The second [3,1]D level of four electrons on a many-valley donor of charge 7, from its neighbours in Z

In an isotropic effective-mass model, four electrons with spin and valley labels are bound to a fixed charge Z = 7. In the continuum and in effective hartree, H = Σᵢ(pᵢ²/2 − 7/rᵢ) + Σᵢ<ⱼ 1/rᵢⱼ. The sector [3,1]D has an orbital function of Young symmetry [3,1] (three electrons can share an orbital, but not four), L = 2 and even parity, with multiplets at E₁ ≤ E₂ ≤ …. Separate calculations give lower bounds on Y = E₁ + E₂ for two other values of the attracting charge Z, and for each two orthonormal trial states whose sums have kinetic energy at most T, ⟨Σ1/rᵢ⟩ at least A and repulsion at most B:
Z | Y ≥ | T | A | B
6 | −88.0475 | 87.8853 | 32.7725 | 20.8652
10 | −268.3848 | 268.3632 | 57.4664 | 37.9387
For Z = 7 it's also known that −62.1022 ≤ E₁ ≤ −62.0478.
What do these prove about E₂ at Z = 7, with no new integrals?

Bounds are rounded outwards (lower ones down, upper ones up), with square roots rounded up, and Y/Z² and levels without repulsion down. Gaps come from the printed bounds.

E₂ isn't a minimum over states, but by Ky Fan's principle Y is a minimum over orthonormal pairs (in one component of each multiplet), so each row gives an upper bound T − 7A + B. Shrinking all lengths by s makes that s²T − s(7A − B), whose least value is −(7A − B)²/(4T).
From Z = 6: 7A − B = 208.5423, so Y ≤ −120.6570 as it stands, and Y ≤ −123.7120 at s ≈ 1.1864.
From Z = 10: 7A − B = 364.3261, so Y ≤ −95.9629 as it stands, and Y ≤ −123.6509 at s ≈ 0.6788.

Without repulsion the sector begins with 1s³3d at −76.2223; 1s³4d at −75.0313, so Y ≥ −(889/288)Z² ≥ −151.2535. Gaps below are measured from −123.7120, relative to the 27.5415 between these two.

1. In lengths 1/Z, H/Z² has a unit attracting charge and a positive repulsion of strength 1/Z. So Y/Z² can only rise as Z falls, and Y ≥ (7/10)² × (−268.3848) ≥ −131.5086, a gap of 28%.
2. A minimum of linear functions of Z is concave, and lies above its chords. As 7 = (3/4)·6 + (1/4)·10, Y ≥ (3/4)(−88.0475) + (1/4)(−268.3848) ≥ −133.1319, a gap of 34%. Even −(889/288)Z² alone would lose (889/288) × 1 × 3 = 9.26 to this chord, against the 9.42 lost here.
3. Likewise Y/Z² is concave in 1/Z. As 1/7 = (9/14)/6 + (5/14)/10, Y ≥ 49[(9/14)(−2.4457639) + (5/14)(−2.6838480)] ≥ −124.0090, a gap of 1.1%.
4. By the dilation above, √(−Y) is a maximum of the linear functions (ZA − B)/(2√T), so it's convex in Z. Then √(−Y) ≤ (3/4) × 9.383363 + (1/4) × 16.382455, and Y ≥ −123.9468, a gap of 0.85%.
5. Its slope never exceeds the limit √(889/288), so Z = 6 alone gives √(−Y) ≤ 9.383363 + 1 × 1.756931, and Y ≥ −124.1062, a gap of 1.4%.

Thus −123.9468 ≤ Y ≤ −123.7120, by step 4. Subtracting the opposite bounds on E₁ gives −61.8990 ≤ E₂ ≤ −61.6098, and E₂ − E₁ ≥ 0.1488. Uncertified, an interpolation of separate variational energies at Z = 4, 6, 10 and 18 gives Y ≈ −123.7445, and step 4 with those energies as inputs gives −123.7986. So of the gap of 0.2348, about 0.0325 is in the borrowed trial states, 0.0541 in the chord and 0.1482 in the given lower bounds.